Testing six moments of three qubits

X, Y, Z are Pauli matrices. Does any state have these means?
  (a) ⟨Z₂⟩ = −0.3, ⟨X₁X₂⟩ = −0.1, ⟨X₂X₃⟩ = −0.1, ⟨Z₁X₂⟩ = 0.8, ⟨Z₁X₃⟩ = 0.2, ⟨X₁Z₂X₃⟩ = −0.9
  (b) ⟨Z₂⟩ = 0.7, ⟨X₁X₂⟩ = 0.5, ⟨X₂X₃⟩ = −0.3, ⟨Z₁X₂⟩ = −0.1, ⟨Z₁X₃⟩ = −0.5, ⟨X₁Z₂X₃⟩ = −0.5
  (c) ⟨Z₂⟩ = 0.9, ⟨X₁X₂⟩ = 0.5, ⟨X₂X₃⟩ = 0.4, ⟨Z₁X₂⟩ = −0.1, ⟨Z₁X₃⟩ = 0.4, ⟨X₁Z₂X₃⟩ = 0
  (d) ⟨Z₂⟩ = 0.3, ⟨X₁X₂⟩ = 0.1, ⟨X₂X₃⟩ = 0.4, ⟨Z₁X₂⟩ = −0.8, ⟨Z₁X₃⟩ = 0.2, ⟨X₁Z₂X₃⟩ = 0.3

(a) For A = x₁ + x₂·X₁X₂ + x₃·Z₂ + x₄·iZ₁Y₂ + x₅·iY₂X₃ with real x, every state has ⟨A†A⟩ = xᵀMx ≥ 0. Here Mᵢⱼ is the real part of ⟨Oᵢ†Oⱼ⟩, for the operators O in A:
  M₁₁ = 1; M₁₂ = ⟨X₁X₂⟩; M₁₃ = ⟨Z₂⟩; M₁₄ = 0; M₁₅ = 0
  M₂₂ = 1; M₂₃ = 0; M₂₄ = 0; M₂₅ = −⟨X₁Z₂X₃⟩
  M₃₃ = 1; M₃₄ = ⟨Z₁X₂⟩; M₃₅ = ⟨X₂X₃⟩
  M₄₄ = 1; M₄₅ = ⟨Z₁X₃⟩
  M₅₅ = 1
With the given numbers, M = [[1, −0.1, −0.3, 0, 0], [−0.1, 1, 0, 0, 0.9], [−0.3, 0, 1, 0.8, −0.1], [0, 0, 0.8, 1, 0.2], [0, 0.9, −0.1, 0.2, 1]]. No principal 2 × 2 minor is negative. Completing squares,
  10xᵀMx = (2/5)(4x₃ + 5x₄ + x₅)² + (1/10)(10x₁ − x₂ − 3x₃)² + (1/270)(−3x₂ + 27x₃ − 26x₅)² + (4/4995)(111x₂ + 98x₅)² − (22/37)x₅².

The squared forms are independent, so a negative coefficient makes xᵀMx negative for some x, and no state has these means. For example, A = 3X₁X₂ − 2Z₂ + 2iZ₁Y₂ − 3iY₂X₃ demands 26 + 18⟨X₁Z₂X₃⟩ − 8⟨Z₁X₂⟩ + 12⟨X₂X₃⟩ − 12⟨Z₁X₃⟩ ≥ 0, but 26 + 18·(−0.9) − 8·0.8 + 12·(−0.1) − 12·0.2 = −0.2.

(b) With the given numbers, M = [[1, 0.5, 0.7, 0, 0], [0.5, 1, 0, 0, 0.5], [0.7, 0, 1, −0.1, −0.3], [0, 0, −0.1, 1, −0.5], [0, 0.5, −0.3, −0.5, 1]]. Completing squares,
  10xᵀMx = (5/2)(x₁ + 2x₂ + x₅)² + (1/10)(−x₃ + 10x₄ − 5x₅)² + (1/20)(−5x₁ − 7x₃ + 10x₅)² + (1/100)(25x₁ + 21x₃)² + (76/25)x₃².

No square has a negative coefficient, which proves nothing by itself. But the means are those of 2|↑↑↓⟩ − |↑↓↑⟩ − 3|↓↑↑⟩ − 2|↓↑↓⟩ − |↓↓↑⟩ + |↓↓↓⟩ (with Z = 1 on ↑), of squared norm 20.

(c) With the given numbers, M = [[1, 0.5, 0.9, 0, 0], [0.5, 1, 0, 0, 0], [0.9, 0, 1, −0.1, 0.4], [0, 0, −0.1, 1, 0.4], [0, 0, 0.4, 0.4, 1]]. Completing squares,
  10xᵀMx = (5/2)(x₁ + 2x₂)² + (3/10)(5x₁ + 6x₃)² + (2/5)(2x₃ + 2x₄ + 5x₅)² + (1/210)(−13x₃ + 42x₄)² − (673/210)x₃².

No state has these means: A = 2 − X₁X₂ − 2Z₂ + iY₂X₃ demands 10 − 4⟨X₁X₂⟩ − 8⟨Z₂⟩ + 2⟨X₁Z₂X₃⟩ − 4⟨X₂X₃⟩ ≥ 0, but 10 − 4·0.5 − 8·0.9 − 4·0.4 = −0.8.

(d) With the given numbers, M = [[1, 0.1, 0.3, 0, 0], [0.1, 1, 0, 0, −0.3], [0.3, 0, 1, −0.8, 0.4], [0, 0, −0.8, 1, 0.2], [0, −0.3, 0.4, 0.2, 1]]. Completing squares,
  10xᵀMx = (2/5)(−4x₃ + 5x₄ + x₅)² + (1/10)(10x₁ + x₂ + 3x₃)² + (1/270)(−3x₂ + 27x₃ + 56x₅)² + (1/19980)(444x₂ − 107x₅)² − (383/148)x₅².

No state has these means: A = 1 − 3Z₂ − 3iZ₁Y₂ + 2iY₂X₃ demands 23 − 6⟨Z₂⟩ + 18⟨Z₁X₂⟩ − 12⟨X₂X₃⟩ − 12⟨Z₁X₃⟩ ≥ 0, but 23 − 6·0.3 + 18·(−0.8) − 12·0.4 − 12·0.2 = −0.4.